Bottom of the lowest band, from local energies, in an orthorhombic lattice with space group Pbam

A particle in the infinite continuum has H = −∇² + V, where

V = 1.5 C₁ + 1.5 C₂ − 0.6 C₃
C₁ = cos z
C₂ = cos x cos y cos z
C₃ = sin 2x sin y

The coordinates are the phases bᵢ·r of the cell's reciprocal basis, so ∇² = ∂x² + 1.5∂y² + 0.5∂z², with energies in units of ħ²b₁²/2m. Reciprocal vectors G = (h, j, l) have integer entries, and |G|² = h² + 1.5j² + 0.5l². Bound the least energy E₀, which is measured from V's mean.

Bounds are rounded outwards (lower ones down, upper ones up). Percentages come from the printed numbers.

Term by term V ≥ −(1.5×1 + 1.5×1 + 0.6×1) = −3.6, and subdividing the cell proves V ≥ v = −3.01. To improve on E₀ ≥ −3.01, write H = (∇ + ∇S)†·(∇ + ∇S) + ε, with S real and periodic. Here ε = V + ∇²S − |∇S|² is the local energy of exp(−S). The first term is nonnegative and annihilates exp(−S), so min ε ≤ E₀ ≤ max ε (Barta).

Build S from C₁, C₂ and C₃. Each symmetrized wave C below has −∇²C = tC, so its coefficient in ∇Cᵢ·∇Cⱼ is that in CᵢCⱼ times (tᵢ + tⱼ − t)/2.

wave | t | size at most
C₁ | 0.5 | 1
C₂ | 3 | 1
C₃ | 5.5 | 1
C₄ = cos 2z | 2 | 1
C₅ = cos x cos y | 2.5 | 1
C₆ = cos 2x | 4 | 1
C₇ = cos x cos y cos 2z | 4.5 | 1
C₈ = sin 2x sin y cos z | 6 | 1
C₉ = cos 2x cos 2z | 6 | 1
C₁₀ = cos 2y | 6 | 1
C₁₁ = sin x sin 2y cos z | 7.5 | 1
C₁₂ = cos 2y cos 2z | 8 | 1
C₁₃ = cos 2x cos 2y | 10 | 1
C₁₄ = cos 2x cos 2y cos 2z | 12 | 1
C₁₅ = sin 3x sin 2y cos z | 15.5 | 1
C₁₆ = cos 4x | 16 | 1
C₁₇ = cos 4x cos 2y | 22 | 1

C₁² = 1/2 + (1/2) C₄, so |∇C₁|² = 1/4 − (1/4) C₄
C₁C₂ = (1/2) C₅ + (1/2) C₇, so ∇C₁·∇C₂ = (1/4) C₅ − (1/4) C₇
C₁C₃ = C₈, so ∇C₁·∇C₃ = 0
C₂² = 1/8 + (1/8) C₄ + (1/8) C₆ + (1/8) C₉ + (1/8) C₁₀ + (1/8) C₁₂ + (1/8) C₁₃ + (1/8) C₁₄, so |∇C₂|² = 3/8 + (1/4) C₄ + (1/8) C₆ − (1/8) C₁₂ − (1/4) C₁₃ − (3/8) C₁₄
C₂C₃ = (1/4) C₁₁ + (1/4) C₁₅, so ∇C₂·∇C₃ = (1/8) C₁₁ − (7/8) C₁₅
C₃² = 1/4 − (1/4) C₁₀ − (1/4) C₁₆ + (1/4) C₁₇, so |∇C₃|² = 11/8 − (5/8) C₁₀ + (5/8) C₁₆ − (11/8) C₁₇

For S = s₁C₁ + s₂C₂ + s₃C₃, ε has mean −0.25 s₁² − 0.375 s₂² − 1.375 s₃², and its terms include C₁ times 1.5 − 0.5 s₁, C₂ times 1.5 − 3 s₂ and C₃ times −0.6 − 5.5 s₃.

The coefficients 3, 0.5 and −6/55 would make ∇²S cancel V. Tuned for a term-by-term estimate, S = 0.46 C₁ + 0.5 C₂ − 0.11 C₃ gives
ε = −0.1632875 + 1.27 C₁ + 0.005 C₃ − 0.0096 C₄ − 0.115 C₅ − 0.03125 C₆ + 0.115 C₇ + 0.0075625 C₁₀ + 0.01375 C₁₁ + 0.03125 C₁₂ + 0.0625 C₁₃ + 0.09375 C₁₄ − 0.09625 C₁₅ − 0.0075625 C₁₆ + 0.0166375 C₁₇.
The waves add up to at most 1.876 in size, so E₀ ≥ −2.04.

Tuned for the true minimum, S = 0.98 C₁ + 0.44 C₂ − 0.095 C₃ gives
ε = −0.325109375 + 1.01 C₁ + 0.18 C₂ − 0.0775 C₃ + 0.1917 C₄ − 0.2156 C₅ − 0.0242 C₆ + 0.2156 C₇ + 0.005640625 C₁₀ + 0.01045 C₁₁ + 0.0242 C₁₂ + 0.0484 C₁₃ + 0.0726 C₁₄ − 0.07315 C₁₅ − 0.005640625 C₁₆ + 0.012409375 C₁₇.
At (0, π/2, π), ε ≈ −1.34, and subdivision proves −1.37 ≤ ε ≤ 1.2 everywhere.

Since min ε is concave in S, it can be maximized numerically, and then proved by subdivision. The listed waves join S in order of their terms' sizes in the last ε above. The shortfall is measured from the upper end of −1.08543 ≤ E₀ ≤ −1.08542, which Ritz's method and a Schur complement give in 490 fully symmetric functions (the ground state is positive, so it has that symmetry).

waves in S | rounded coefficients of C₁, C₂, C₃ | E₀ ≥ | relative shortfall | time
C₁, C₂ and C₃ | 0.99, 0.44, −0.095 | −1.362 | 25% | 0.1 s
+ C₅, C₇ | 1.3, 0.55, −0.09 | −1.277 | 18% | 0.3 s
+ C₄, C₁₄, C₁₅ | 1.5, 0.25, −0.10 | −1.216 | 12% | 1.8 s
+ C₆, C₁₁, C₁₂, C₁₃, C₁₇ | 1.4, 0.39, −0.11 | −1.135 | 4.6% | 3.5 s
+ C₈, C₉, C₁₀, C₁₆ | 1.4, 0.34, −0.10 | −1.123 | 3.5% | 0.7 s
+ 17 more from the previous row's ε | 1.6, 0.37, −0.11 | −1.0945 | 0.84% | 1.6 s

Add one wave to C₁, C₂ and C₃ and optimize again, for six of the 14 others. C₅ with a rounded coefficient of −0.16 gives E₀ ≥ −1.298 (removing 23% of the shortfall), C₇ with 0.085 gives −1.278 (30%) and C₁₄ with 0.014 gives −1.290 (26%). C₄, C₁₃ and C₁₅ each remove little or nothing.

Second-order perturbation theory gives −1.5²×(1/2)/0.5 − 1.5²×(1/8)/3 − 0.6²×(1/4)/5.5 ≈ −2.360, which is provably too low, by about 117% of |E₀|.